Weighted clusters for the spin-1/2 Heisenberg model on the J₁–J₂–J₃ square lattice, J = (1, 0.6, 0.3)

Spins 1/2 sit on the infinite J₁–J₂–J₃ square lattice. Its 2D cell has one site (A), and A(1,0) is A shifted by (1,0) cells. Each cell's six bonds form three symmetry classes:
class 1, J₁ = 1: A–A(1,0), A–A(0,1) (first neighbours, making a connected net)
class 2, J₂ = 0.6: A–A(1,1), A–A(1,−1) (second neighbours, making separate nets)
class 3, J₃ = 0.3: A–A(2,0), A–A(0,2) (third neighbours, making separate nets)
H = Σ J Sᵢ·Sⱼ counts each bond once, with ħ = 1. Bound the ground-state energy per site, e.

Bounds are rounded outwards (lower ones down, upper ones up). Gaps and percentages come from the printed numbers.

Let c₁, c₂, c₃ be the means of ⟨S·S⟩ over each class. Then e = 2c₁ + 1.2 c₂ + 0.6 c₃. Adding angular momenta shows 2c₁ + c₃ ≥ −3/4 on a triangle (A, A(1,0), A(−1,0)), 4c₁ + 4c₂ + 2c₃ ≥ −3/2 on a 5-site simplex (A, A(1,0), A(−1,0), A(0,1), A(0,−1)) and 5c₁ + 3c₂ + c₃ ≥ −7/4 on a triangular bipyramid (A, A(1,0), A(0,1), A(−1,0), A(1,1)). Multiplying by 2/15, 0.1 and 4/15 and summing gives e ≥ −0.7167.

Any state bounds e from above. These repeat a unit along the given cell vectors, perhaps with commuting or disjoint gates on top, so that interval arithmetic can evaluate them on the infinite lattice.
optimized unit | repeated by | e ≤
13 unentangled spins | (5,−3) (1,2) | −0.2541
nine spins with 54 commuting gates exp(−iθSᶻSᶻ), one a bond, in local axes | (4,−1) (1,2) | −0.3947
one 16-site cluster | (4,0) (1,4) | −0.4397
one 16-site cluster joined by three 4-site gates | (4,0) (0,4) | −0.4441

For Anderson's cluster bound, spread one cell's total couplings, 2 for c₁, 1.2 for c₂ and 0.6 for c₃, over the matching terms in a cluster, to make an operator W. Averaged over its symmetry copies, ⟨W⟩ = e in the ground state, so e ≥ λ for its lowest eigenvalue λ. The weights can be tuned, and other terms added with weights that cancel over equivalent places, since neither changes that average. These are six of 50 clusters tried with tuned weights, each the best trade-off of bound and simplicity in its size range, except III, picked as a weaker contrast:
I, a tetrahedron with two of its 20 neighbours: A, A(1,0), A(0,−1), A(1,−1), A(−1,−1), A(0,−2)
II, a square with four of its 24 neighbours: A, A(1,0), A(1,2), A(0,2), A(0,1), A(1,1), A(−1,1), A(2,1)
III, a tetrahedron with four of its 21 neighbours: A, A(2,0), A(1,1), A(1,−1), A(0,1), A(0,−1), A(2,1), A(2,−1)
IV, a tetrahedron with seven of its 20 neighbours: A, A(1,0), A(0,−1), A(1,−1), A(−1,−2), A(−1,−1), A(0,−2), A(−1,0), A(1,−2), A(0,1), A(2,−1)
V, A with its twelve neighbours: A, A(1,0), A(−1,0), A(0,1), A(0,−1), A(1,1), A(1,−1), A(−1,1), A(−1,−1), A(2,0), A(−2,0), A(0,2), A(0,−2)
VI, a triangle with twelve of its 20 neighbours: A, A(1,0), A(−1,0), A(0,1), A(0,−1), A(0,2), A(0,−2), A(2,0), A(−2,0), A(1,1), A(1,−1), A(−1,1), A(−1,−1), A(3,0), A(−3,0)

The table has certified lower bounds on e, with the number of free weights in brackets. The gap is from a row's best bound to the best trial state's energy, relative to that energy's magnitude, 0.4441.
cluster | sites | bonds by class | equal weights | tuned weights | added pair terms | added four-site terms | gap | seconds
I | 6 | 6+5+2 | −0.8355 | −0.6252 (5) | none free | −0.6211 (10) | 40% | <0.1
II | 8 | 9+8+4 | −0.7317 | −0.5682 (5) | −0.5673 (6) | −0.5312 (25) | 20% | 0.3
III | 8 | 8+4+6 | −0.8369 | −0.8369 (1) | none free | none free | 88% | 0.3
IV | 11 | 14+12+8 | −0.5982 | −0.5207 (16) | −0.5194 (24) | not run | 17% | 0.7
V | 13 | 16+16+10 | −0.5767 | −0.5031 (6) | −0.5028 (8) | −0.4935 (85) | 11% | 12
VI | 15 | 18+16+12 | −0.6466 | −0.5031 (15) | −0.5008 (26) | not run | 13% | 18
On V, tuned weights close 56% of the gap from −0.5767, added pair terms 0.23% and added four-site terms 7.0%. The 6 sites of I beat the 8 of III by 0.2158.

Number the sites of V from 1 to 13. Each row's terms share its weight evenly.
for | terms | equal weight | mean in a ground state of that W | tuned weight
c₁ | 1–2, 1–3, 1–4, 1–5 | 0.5 | −0.151 | 1.146
c₁ | 2–6, 2–7, 3–8, 3–9, 4–6, 4–8, 5–7, 5–9 | 1 | −0.249 | 0.606
c₁ | 2–10, 3–11, 4–12, 5–13 | 0.5 | −0.204 | 0.248
c₂ | 1–6, 1–7, 1–8, 1–9 | 0.3 | 0.085 | 0.633
c₂ | 2–4, 2–5, 3–4, 3–5 | 0.3 | −0.036 | 0.379
c₂ | 6–10, 6–12, 7–10, 7–13, 8–11, 8–12, 9–11, 9–13 | 0.6 | −0.174 | 0.188
c₃ | 1–10, 1–11, 1–12, 1–13 | 0.24 | −0.171 | 0.363
c₃ | 2–3, 4–5 | 0.12 | −0.105 | 0.13
c₃ | 6–7, 6–8, 7–9, 8–9 | 0.24 | −0.029 | 0.107
Equal weights let c₂ be −0.174 on 6–10 but 0.085 on the equivalent 1–6. Tuning gives these two terms the weights 0.024 and 0.16, and both means become −0.018 in a mixture of the tuned W's lowest states. For total Sᶻ = 1/2, 3/2, 5/2, 7/2, 9/2, W's lowest levels are −0.5031, −0.5030, −0.5030, −0.4642, −0.3808, and no other sector goes below the least of them. With these rounded weights, interval Cholesky factorization proves W ≥ −0.5031, so e ≥ −0.5031.

The best lower bound is the table's entry for V with added four-site terms, whose certificate isn't printed. So −0.4935 ≤ e ≤ −0.4441, which is 0.1900 to 0.2394 below the unentangled state's −0.2541. Diagonalizing 18 sites with periods (4,−2) (1,4) gives an uncertified −0.4713.
uncertified mean | optimum of cluster V | best trial state | difference × coefficient in e
c₁ | −0.2297 | −0.2386 | −0.0178
c₂ | −0.0116 | 0.0279 | 0.0474
c₃ | −0.0335 | −0.0008 | 0.0196
The last column adds up to 0.0492, which differs from cluster V's gap of 0.0494 owing to rounding.

Retuning cluster V, without added terms, at other values of J₂ gives these bounds, beside its uncertified means:
J₂ | e ≥ | c₁ | c₂ | c₃
0 | −0.5958 | −0.33 | 0.16 | 0.09
0.2 | −0.5450 | −0.30 | 0.11 | 0.02
0.4 | −0.5101 | −0.28 | 0.06 | −0.002
0.8 | −0.5441 | −0.13 | −0.22 | 0.09
1 | −0.6561 | −0.06 | −0.31 | 0.17
1.4 | −0.9279 | −0.03 | −0.35 | 0.22
Used as a trial state at another J₂, the original ground state has energy e + (2c₂)(J₂ − 0.6), which can't be below that row's bound. Since e ≤ −0.4441, J₂ = 0.8 gives c₂ ≥ (−0.5441 + 0.4441)/0.4 ≥ −0.250 and J₂ = 0.2 gives c₂ ≤ (−0.5450 + 0.4441)/(−0.8) ≤ 0.127.